The hyperfine ground state of an organic radical with 23 nuclei

A spin 1/2, S₁, has H = Σ A S₁·I (model values, MHz) with 1 × ¹³C (I = 1/2, A = 50), 2 × ¹H (I = 1/2, A = 40), 2 × ²H (I = 1, A = 30), 9 × ¹H (I = 1/2, A = 12), 1 × ¹H (I = 1/2, A = 5), 3 × ²H (I = 1, A = 4), 4 × ¹H (I = 1/2, A = 2) and 1 × ¹H (I = 1/2, A = −24). Bound the lowest energy E₀.

Bounds are rounded outwards (lower ones down, upper ones up), term by term in the sums for δ. Errors come from the printed bounds.

E₀ is at least the sum of the minima of H's parts, and for spins a ≤ b a dot product lies between −a(b+1) and ab. Nucleus by nucleus, E₀ ≥ −50×(1/2)×(1/2 + 1) − 2×40×(1/2)×(1/2 + 1) − 2×30×(1/2)×(1 + 1) − 9×12×(1/2)×(1/2 + 1) − 5×(1/2)×(1/2 + 1) − 3×4×(1/2)×(1 + 1) − 4×2×(1/2)×(1/2 + 1) − 24×(1/2)×(1/2) = −266.25.

Call the groups' total spins S₂ to S₉. A star of bonds has no sign problem, so by Perron–Frobenius the ground state has each at its largest size, K = 1/2 for S₂, 2×1/2 = 1 for S₃, 2×1 = 2 for S₄, 9×1/2 = 9/2 for S₅, 1/2 for S₆, 3×1 = 3 for S₇, 4×1/2 = 2 for S₈ and 1/2 for S₉. Lieb–Mattis gives its total spin, S = |1/2 + 1 + 2 + 9/2 + 1/2 + 3 + 2 − 1/2 − 1/2| = 25/2. The collinear state gives E₀ ≤ −(1/2)×(50×1/2 + 40×1 + 30×2 + 12×9/2 + 5×1/2 + 4×3 + 2×2 + 24×1/2) = −104.75, and group by group E₀ ≥ −50×(1/2)×(1/2 + 1) − 40×(1/2)×(1 + 1) − 30×(1/2)×(2 + 1) − 12×(1/2)×(9/2 + 1) − 5×(1/2)×(1/2 + 1) − 4×(1/2)×(3 + 1) − 2×(1/2)×(2 + 1) − 24×(1/2)×(1/2) = −176.25.

Slice the couplings into nested layers, each with one coupling to a sum of spins S(…):
  10 S₁·S₂ ≥ −10×(1/2)×(1/2 + 1) = −7.5
  10 S₁·S(2,3) ≥ −10×(1/2)×(3/2 + 1) = −12.5
  18 S₁·S(2,3,4) ≥ −18×(1/2)×(7/2 + 1) = −40.5
  7 S₁·S(2,3,4,5) ≥ −7×(1/2)×(8 + 1) = −31.5
  S₁·S(2…6) ≥ −1×(1/2)×(17/2 + 1) = −4.75
  2 S₁·S(2…7) ≥ −2×(1/2)×(23/2 + 1) = −12.5
  2 S₁·S(2…8) ≥ −2×(1/2)×(27/2 + 1) = −14.5
  −24 S₁·S₉ ≥ −24×(1/2)×(1/2) = −6
So E₀ ≥ −129.75.

The negative couplings give at least −6, and the positive ones can be treated better. For spin 1/2 and A > 0 the ground state has every group up and the central spin down, mixed with single flip-flops. Its energy is −ΣAK/2 − δ, where the secular equation reads δ = Σ A²K/(2ΣAK + 2δ − A). Here 2ΣAK = 395 and A²K = 50²×1/2 = 1250, 40²×1 = 1600, 30²×2 = 1800, 12²×9/2 = 648, 5²×1/2 = 12.5, 4²×3 = 48, 2²×2 = 8. The right side falls with δ, so upper and lower bounds alternate, starting from half the largest A:
  δ ≤ 25 gives δ ≥ 1250/395 + 1600/405 + 1800/415 + 648/433 + 12.5/440 + 48/441 + 8/443 ≥ 3.16 + 3.95 + 4.33 + 1.49 + 0.02 + 0.1 + 0.01 = 13.06
  δ ≥ 13.06 gives δ ≤ 1250/371.12 + 1600/381.12 + 1800/391.12 + 648/409.12 + 12.5/416.12 + 48/417.12 + 8/419.12 ≤ 3.37 + 4.2 + 4.61 + 1.59 + 0.04 + 0.12 + 0.02 = 13.95
  δ ≤ 13.95 gives δ ≥ 1250/372.9 + 1600/382.9 + 1800/392.9 + 648/410.9 + 12.5/417.9 + 48/418.9 + 8/420.9 ≥ 3.352 + 4.178 + 4.581 + 1.577 + 0.029 + 0.114 + 0.019 = 13.85
  δ ≥ 13.85 gives δ ≤ 1250/372.7 + 1600/382.7 + 1800/392.7 + 648/410.7 + 12.5/417.7 + 48/418.7 + 8/420.7 ≤ 3.354 + 4.181 + 4.584 + 1.578 + 0.03 + 0.115 + 0.02 = 13.862
So E₀ ≥ −6 − (395/4 + 13.862) = −118.612.

From above, couple spins of sizes a and b to c (a ⊗ b → c), step by step. In a coupled state Sᵢ acts as gᵢS(X) (projection theorem), with g = 1 at first. Joining X to Y adds the energy G times the product S(X)·S(Y), where G = Σ A gᵢgⱼ over the bonds between them:
  Align S(1,9) to 1: g = 1/2, inner bonds −24×0.25 = −6.
  Align S(2,3,4,5) to 8: g = 1/16 for spin 1/2, 1/8 for spin 1, 1/4 for spin 2 and 9/16 for spin 9/2.
  Align S(6,7,8) to 11/2: g = 1/11 for spin 1/2, 4/11 for spin 2 and 6/11 for spin 3.
  S(1,9) with S(2,3,4,5), 1 ⊗ 8 → 7: product (56 − 2 − 72)/2 = −9, G = 50×(1/16)×(1/2) + 40×(1/8)×(1/2) + 30×(1/4)×(1/2) + 12×(1/2)×(9/16) = 11.1875, energy −100.6875; g scales by (2 − 9)/56 = −1/8 and 9/8.
  S(1…5,9) with S(6,7,8), 7 ⊗ 11/2 → 25/2: product (168.75 − 56 − 35.75)/2 = 38.5, G = 5×(−1/16)×(1/11) + 4×(−1/16)×(6/11) + 2×(−1/16)×(4/11) = −37/176, energy −259/32.
So E₀ ≤ −6 − 100.6875 − 259/32 = −3673/32, with S = 25/2.

Diagonalizing 41 states certifies −118.46 ≤ E₀ ≤ −118.45 MHz. Measured from the upper end, and relative to the 13.7 that it gains below the collinear state, the errors are 1079% for nuclei, 422% for groups, 82% for layers, 1.2% for δ and 27% for the coupled state. At total Sᶻ = 25/2, ⟨Sᶻ⟩ ≈ −0.431 for S₁, 0.478 for S₂, 0.969 for S₃, 1.960 for S₄, 4.478 for S₅, 0.499 for S₆, 2.998 for S₇, 2.000 for S₈ and −0.449 for S₉, which add up to it apart from rounding.